Density-matrix bounds for the pentadienyl anion (C₅H₇⁻) as the C1–C2 bond stretches, (10e, 9o)

The model geometry is planar C2v, with these bond lengths in Å: C1–C2, C4–C5 1.36; C2–C3, C3–C4 1.40; C1–H1, C5–H6 1.08; C1–H2, C5–H7 1.08; C2–H3, C4–H5 1.09; C3–H4 1.09. Angles: C4–C3–C2 124°, C1–C2–C3 128°, H3–C2–C3 116°, H1–C1–C2 122°, H2–C1–C2 122°. Dihedrals: C4–C3–C2–C1 180°, H1–C1–C2–C3 180°. From there C1–C2 is set to r = 1.2, 1.36, 1.6, 2, 2.3 and 2.7 Å, the pieces moving rigidly. At each point H is the Coulomb Hamiltonian of 10 electrons in the 9 natural orbitals of a ¹A′ CASSCF/6-31G solution, with 14 inner orbitals (14 a′) kept full. This finite model is defined by its integrals in double precision, and its lower bounds say nothing about the continuum.

Orbitals at 1.36 Å (Cs labels; main atomic weights):
1 (a″): π(C2–C3, C3–C4); C3 2p 59%, C4 2p 21%
2 (a′): σ(C1–C2); C2 2p 37%, C1 2p 36%
3 (a′): σ(C4–H5); H5 1s 46%, C4 2p 40%
4 (a″): π(C1–C2, C4–C5); C1 2p 28%, C5 2p 26%, C2 2p 24%
5 (a″): mixed π; C5 2p 41%, C1 2p 39%
6 (a″): π*(C1–C2, C4–C5); C4 2p 29%, C5 2p 24%, C2 2p 24%
7 (a″): π*(C–C); C3 2p 29%, C2 2p 27%, C4 2p 22%
8 (a′): σ*(C4–H5); H5 1s 51%, C4 2p 29%
9 (a′): σ*(C1–C2); C1/C2 2p 52%, C1 2s 23%

E(r) is H's lowest singlet eigenvalue, in millihartree (mEh) from −193.242 hartree. The correlation energy will mean its depth below the restricted Hartree–Fock solution of H that is reached from Φ, the closed-shell determinant of these orbitals with most weight in that state. How do the lower bounds hold up along this path, and do MP2 or coupled cluster fall below them?

Energy bounds are rounded outwards (lower ones down, upper ones up), and MP2, CCSD and CCSD(T) energies towards E. The bounds' gaps, and the percentages that follow, come from the printed numbers.

⟨H⟩ is linear in the one- and two-electron density matrices (the moments), so its minimum under conditions that every state obeys is a lower bound, here certified in interval arithmetic. The minimizing moments are called the optimum. With annihilators a, occupations n = a†a and their total N, ⟨B†B⟩ ≥ 0 for any linear combination B of monomials aa (D), a†a† (Q) or a†a (G). For aaa (T1) or a†aa (T2), the three-electron terms cancel in ⟨B†B + BB†⟩ ≥ 0. The moments are spin-invariant, and obey the sum rules ⟨X(N − 10)⟩ = ⟨XS_z⟩ = 0 for X = 1 or a†a.

Full CI gives the trial state Ψ (¹A′), which is numerically exact, so the gaps below are the lower bounds' own slack.
r | natural occupations | weight of Φ | correlation energy | E ≤
1.2 Å | 1.99 1.99 1.98 1.96 1.95 0.07 0.04 0.02 0.01 | 0.93 | 81.3 | −44.239
1.36 Å | 1.98 1.98 1.98 1.95 1.94 0.08 0.04 0.02 0.02 | 0.92 | 91.0 | −91.610
1.6 Å | 1.98 1.98 1.97 1.94 1.91 0.11 0.05 0.03 0.02 | 0.90 | 106 | −67.788
2 Å | 1.98 1.97 1.92 1.92 1.89 0.16 0.09 0.06 0.02 | 0.85 | 125 | 23.938
2.3 Å | 1.98 1.96 1.91 1.89 1.86 0.18 0.15 0.06 0.02 | 0.81 | 130 | 82.26
2.7 Å | 1.98 1.97 1.93 1.85 1.79 0.23 0.16 0.07 0.02 | 0.78 | 139 | 133.26

Lower bounds, with each gap as a share of the correlation energy:
r | DQ | DQG | DQG+T1 | DQG+T1+T2
1.2 Å | −916 (1072%) | −53.29 (11%) | −46.071 (2.3%) | −44.379 (0.17%)
1.36 Å | −1241 (1263%) | −102.98 (12%) | −94.19 (2.8%) | −91.859 (0.27%)
1.6 Å | −1451 (1305%) | −82.54 (14%) | −71.73 (3.7%) | −68.340 (0.52%)
2 Å | −1503 (1222%) | 2.9 (17%) | 16.57 (5.9%) | 22.172 (1.4%)
2.3 Å | −1457 (1184%) | 54.4 (21%) | 70.00 (9.4%) | 78.41 (3.0%)
2.7 Å | −1330 (1053%) | 97.8 (26%) | 116.22 (12%) | 126.99 (4.5%)
mean seconds | 0.3 | 0.5 | 1.2 | 12

Next is the DQG optimum, uncertified. An eigenvalue is the least value of a condition's mean square over B with coefficients of norm 1 (– if above −10⁻⁵). At 2.7 Å another singlet is so close that the optimum may resemble a mixture of states.
r | DQG gap | largest difference from Ψ's occupations | T1 eigenvalue | T2 eigenvalue | gap closed by T1
1.2 Å | 9.051 | 0.018 | −0.0092 | −0.014 | 80%
1.36 Å | 11.37 | 0.025 | −0.011 | −0.017 | 77%
1.6 Å | 14.752 | 0.036 | −0.013 | −0.021 | 73%
2 Å | 21.038 | 0.060 | −0.020 | −0.029 | 65%
2.3 Å | 27.86 | 0.11 | −0.029 | −0.042 | 56%
2.7 Å | 35.46 | 0.47 | −0.035 | −0.056 | 52%

At 1.36 Å, Ψ has the leading weights |222220000⟩ 0.920, |222202000⟩ 0.017, |222111100⟩ 0.017 (digits are occupations of that point's natural orbitals, in order). The DQG optimum violates T1, for example on orbitals 3 [σ(C4–H5)], 6 [π*(C1–C2, C4–C5)] and 8 [σ*(C4–H5)]. For B = a₈↑a₆↑a₃↓ (braces are anticommutators), {B†, B} = n₃↓n₆↑n₈↑ + (1−n₃↓)(1−n₆↑)(1−n₈↑) = 1 − n₃↓ − n₆↑ − n₈↑ + n₃↓n₆↑ + n₃↓n₈↑ + n₆↑n₈↑ has the mean 0.0009 in Ψ, but −0.0018 in that optimum. Alone, this inequality gives E ≥ −102.95, closing 0.3% of the gap.

That optimum also violates T2, for example on orbitals 3 [σ(C4–H5)], 5 [mixed π] and 8 [σ*(C4–H5)]. For B = a†₅↓a₈↑a₃↑, {B†, B} = n₃↑(1−n₅↓)n₈↑ + (1−n₃↑)n₅↓(1−n₈↑) = n₅↓ − n₃↑n₅↓ + n₃↑n₈↑ − n₅↓n₈↑ has the mean 0.0006 in Ψ, but −0.0014 in that optimum. Alone, this inequality gives E ≥ −102.96, closing 0.2% of the gap.

At 2.7 Å, where the DQG gap is largest in mEh, Ψ has the leading weights |222220000⟩ 0.779, |222202000⟩ 0.080, |222020200⟩ 0.036. The DQG optimum violates T1, for example on orbitals 4 [π(C2–C3, C4–C5)] and 7, 8 [π*(C–C)]. Take B₁ = a₈↑a₇↓a₇↑ and B₂ = a₈↑a₄↓a₄↑.
rounded mean of | Ψ | DQG
{B₁†, B₁} = n₇↑n₇↓n₈↑ + (1−n₇↑)(1−n₇↓)(1−n₈↑) = 1 − n₇↑ − n₇↓ − n₈↑ + n₇↑n₇↓ + n₇↑n₈↑ + n₇↓n₈↑ | 0.878 | 0.709
{B₂†, B₂} = n₄↑n₄↓n₈↑ + (1−n₄↑)(1−n₄↓)(1−n₈↑) | 0.050 | 0.033
{B₁†, B₂} = [n₈↑ + (1−n₈↑)]a†₇↑a†₇↓a₄↓a₄↑ = a†₇↑a†₇↓a₄↓a₄↑ | −0.193 | −0.177
In the last column the cross term's size exceeds the Cauchy–Schwarz limit √(0.709×0.033) = 0.153. For B = B₁ + 4B₂, ⟨B†B + BB†⟩ = 0.709 + 16×0.033 − 8×0.177 = −0.179, against 0.134 in Ψ. Alone, this 2×2 block gives E ≥ 98.2, closing 1.1% of the gap.

That optimum also violates T2, for example on orbitals 2 [C1 2pπ] and 5 [σ(C1–C2)]. For B = a†₅↓a₅↑a₂↑, {B†, B} = n₂↑n₅↑(1−n₅↓) + (1−n₂↑)(1−n₅↑)n₅↓ = n₅↓ + n₂↑n₅↑ − n₂↑n₅↓ − n₅↑n₅↓ has the mean 0.012 in Ψ, but −0.014 in that optimum. Alone, this inequality gives E ≥ 98.1, closing 0.8% of the gap.

MP2, CCSD (iterated from the CISD amplitudes) and CCSD(T) are floating-point values for the same H, on the restricted Hartree–Fock solution that Φ relaxes to.
r | HOMO–LUMO gap (hartree) | MP2 | CCSD | CCSD(T)
1.2 Å | 0.45 | −21.5 | −43.66 | −44.088
1.36 Å | 0.42 | −66.1 | −90.66 | −91.34
1.6 Å | 0.38 | −37.0 | −65.80 | −67.21
2 Å | 0.33 | 70.4 | 28.5 | 25.03
2.3 Å | 0.34 | 140.4 | 86.4 | 83.48
2.7 Å | 0.36 | 194.8 | 135.9 | 133.52
All the values shown lie above the upper bounds, and so above E.

One point's lower bound and another's upper bound enclose E(2.7 Å) − E(1.36 Å), which the trial energies put at 224.87.
conditions | at least | at most | width over that
DQG | 97.8 − (−91.610) = 189.41 | 133.26 − (−102.98) = 236.24 | 21%
DQG+T1 | 116.22 − (−91.610) = 207.83 | 133.26 − (−94.19) = 227.45 | 8.7%
DQG+T1+T2 | 126.99 − (−91.610) = 218.6 | 133.26 − (−91.859) = 225.119 | 2.9%
DQG proves that 1.36 Å is the lowest of these points in this orbital space, whereas DQ cannot rule out 1.2 Å, 1.6 Å, 2 Å, 2.3 Å or 2.7 Å.